Twelve strictly correlated electrons in a power-law dot

In the continuous plane, twelve electrons have a density ρ ∝ (1 + r²/4)⁻⁵. Pairs at distance d repel with w = 1/d − 1/√(d² + 4). V is the least mean repulsion of any plan, a joint distribution of the 12 positions with density ρ.

Bounds on V are rounded outwards (lower ones down, upper ones up), and percentages come from the printed numbers unless stated otherwise.

A first bound uses only ∫r²ρ = 12·(4/3) = 16. As Σ_{i<j} d² = 12Σ|r_i|² − |Σr_i|², the mean d² of the 66 pairs is at most (2/11)·16 ≈ 2.91, and since w is falling and convex in d², V is at least 66 times w at that d²: V ≥ 13.5.

Upper bounds. The mean number N(r) within r is 1, 2, … at r = 0.297, 0.432, 0.546, 0.653, 0.760, 0.870, 0.989, 1.12, 1.29, 1.50, 1.86. Cut ρ into 2400 thin annuli of equal weight, deal them into 200 equally likely configurations, optimize each one's angles and rotate it at random. Placing electrons at N(r) = t, 1 + t, 2 + t, … for 0 < t < 1 gives V ≤ 29.301, the zigzag t, 2 − t, 2 + t, 4 − t, 4 + t, … gives 29.165, and annealing the deal gives 29.096 (10 s).

Lower bounds. Suppose w ≥ g = u(r) + u(r′) + Σ_{l≤L} K_l(r, r′) cos lθ at all radii and mutual angles θ, where each kernel K_l is positive semidefinite. Summed over all pairs and self-pairs, its term is a sum of squared multipole moments, which average at least those of ρ (zero for l > 0). So V ≥ 11∫ρu + ½∬ρρK₀ − ½Σ∫ρK_l(r, r). A semidefinite program finds g in 20 radial splines, and interval arithmetic checks it everywhere, lowering it slightly where needed. Gaps to the best plan are relative to its repulsion:
L | unknowns | V ≥ | gap | time | g at r = r′ = 0.87
0 | 210 | 16.473 | 43% | 4 s | 0.197
1 | 420 | 24.521 | 16% | 8 s | 0.381 + 0.272 cos θ
2 | 630 | 27.586 | 5.2% | 10 s | 0.508 + 0.453 cos θ + 0.143 cos 2θ
3 | 840 | 28.671 | 1.5% | 12 s | 0.591 + 0.579 cos θ + 0.235 cos 2θ + 0.072 cos 3θ
4 | 1050 | 28.987 | 0.37% | 18 s | 0.642 + 0.659 cos θ + 0.299 cos 2θ + 0.117 cos 3θ + 0.033 cos 4θ
6 | 1470 | 29.040 | 0.19% | 26 s | 0.665 + 0.696 cos θ + 0.329 cos 2θ + 0.139 cos 3θ + 0.049 cos 4θ + 0.011 cos 5θ
8 | 1890 | 29.042 | 0.19% | 35 s | 0.666 + 0.696 cos θ + 0.330 cos 2θ + 0.140 cos 3θ + 0.049 cos 4θ + 0.011 cos 5θ
Terms of g under 0.0005 in size are left out.

So 29.042 ≤ V ≤ 29.096. What follows is uncertified. In the best plan, multipole fluctuations account for 8% of the unrounded gap (l = 0), 8% (l = 1), 6% (l = 2), 3% (l = 3), 3% (l = 4) and 2% (l = 5). The rest is any other l, w − g on the plan's pairs, and discretization.

The bound's derivative approximates the Kantorovich potential v = δV/δρ; a trap −v would balance the repulsion. The last three columns are averages over the best plan, for an electron at r and for the count within r:
r | N(r) | ρ | v − v(2.7) | outward force | distance to nearest neighbour | count's variance
0.13 | 0.20 | 3.7 | 8.81 | 1.9 | 0.57 | 0.16
0.23 | 0.61 | 3.6 | 8.55 | 3.3 | 0.56 | 0.24
0.41 | 1.82 | 3.1 | 7.78 | 5.1 | 0.56 | 0.48
0.55 | 3.04 | 2.7 | 6.99 | 5.9 | 0.58 | 0.19
0.67 | 4.16 | 2.2 | 6.25 | 6.2 | 0.60 | 0.47
0.8 | 5.37 | 1.8 | 5.44 | 6.2 | 0.64 | 0.43
0.94 | 6.60 | 1.4 | 4.59 | 5.8 | 0.68 | 0.48
1.1 | 7.83 | 1.0 | 3.72 | 5.1 | 0.76 | 0.46
1.3 | 9.07 | 0.66 | 2.79 | 4.2 | 0.83 | 0.37
1.6 | 10.34 | 0.32 | 1.75 | 2.9 | 0.99 | 0.42
2.1 | 11.39 | 0.093 | 0.673 | 1.6 | 1.4 | 0.24
2.7 | 11.81 | 0.021 | 0 | 0.80 | 1.9 | 0.15

How closely the rounded series for g follow w at r = r′ = 0.87 (rounded and not yet lowered, they can slightly exceed it):
θ | w | L = 1 | L = 2 | L = 4 | L = 8
15° | 3.906 | 0.644 | 1.069 | 1.637 | 1.750
30° | 1.733 | 0.617 | 0.972 | 1.346 | 1.400
45° | 1.027 | 0.573 | 0.828 | 0.992 | 1.002
60° | 0.691 | 0.517 | 0.663 | 0.689 | 0.690
75° | 0.502 | 0.451 | 0.501 | 0.487 | 0.496
90° | 0.387 | 0.381 | 0.365 | 0.376 | 0.385
105° | 0.313 | 0.311 | 0.267 | 0.312 | 0.313
120° | 0.264 | 0.245 | 0.210 | 0.264 | 0.263
150° | 0.212 | 0.145 | 0.187 | 0.204 | 0.213
180° | 0.197 | 0.109 | 0.198 | 0.198 | 0.198

Each program's dual is a relaxed pair distribution. In any plan 12 + 2⟨Σ_{i<j} cos lθ⟩ is a mean square, but these distributions need to keep it nonnegative only for l ≤ L:
l | L = 1 | L = 2 | L = 4 | L = 8 | plan
1 | 0.2 | 0.3 | 0.8 | 0.6 | 0.1
2 | −111 | 1.5 | 0.8 | 1.2 | 1.9
3 | 41 | −99 | 0.9 | 0.7 | 0.3
4 | 122 | 56 | 10 | 10 | 11
5 | −33 | 19 | −32 | 1.4 | 2.2
6 | −74 | 91 | 55 | 10 | 23

Some of the plan's configurations, as radii and angles from the outermost, with their repulsion before rounding:
3.0 at 0°, 1.4 at 175°, 1.3 at 252°, 1.3 at 99°, 1.1 at 322°, 1.1 at 31°, 0.68 at 210°, 0.66 at 142°, 0.57 at 279°, 0.53 at 73°, 0.48 at 355°, 0.093 at 187°: repulsion 28.7
2.5 at 0°, 1.5 at 160°, 1.5 at 244°, 1.2 at 85°, 1.1 at 314°, 0.96 at 22°, 0.77 at 200°, 0.68 at 134°, 0.62 at 266°, 0.46 at 67°, 0.43 at 340°, 0.16 at 193°: repulsion 28.9
2.3 at 0°, 1.6 at 177°, 1.4 at 262°, 1.3 at 92°, 0.97 at 325°, 0.94 at 31°, 0.79 at 212°, 0.77 at 143°, 0.55 at 274°, 0.52 at 82°, 0.35 at 356°, 0.21 at 181°: repulsion 29.0
2.0 at 0°, 1.7 at 172°, 1.5 at 262°, 1.3 at 87°, 0.93 at 322°, 0.87 at 29°, 0.84 at 209°, 0.80 at 141°, 0.57 at 268°, 0.49 at 82°, 0.32 at 350°, 0.25 at 182°: repulsion 29.2
1.9 at 0°, 1.8 at 167°, 1.5 at 263°, 1.3 at 83°, 0.91 at 320°, 0.90 at 207°, 0.82 at 27°, 0.81 at 139°, 0.60 at 264°, 0.46 at 83°, 0.29 at 343°, 0.28 at 184°: repulsion 29.2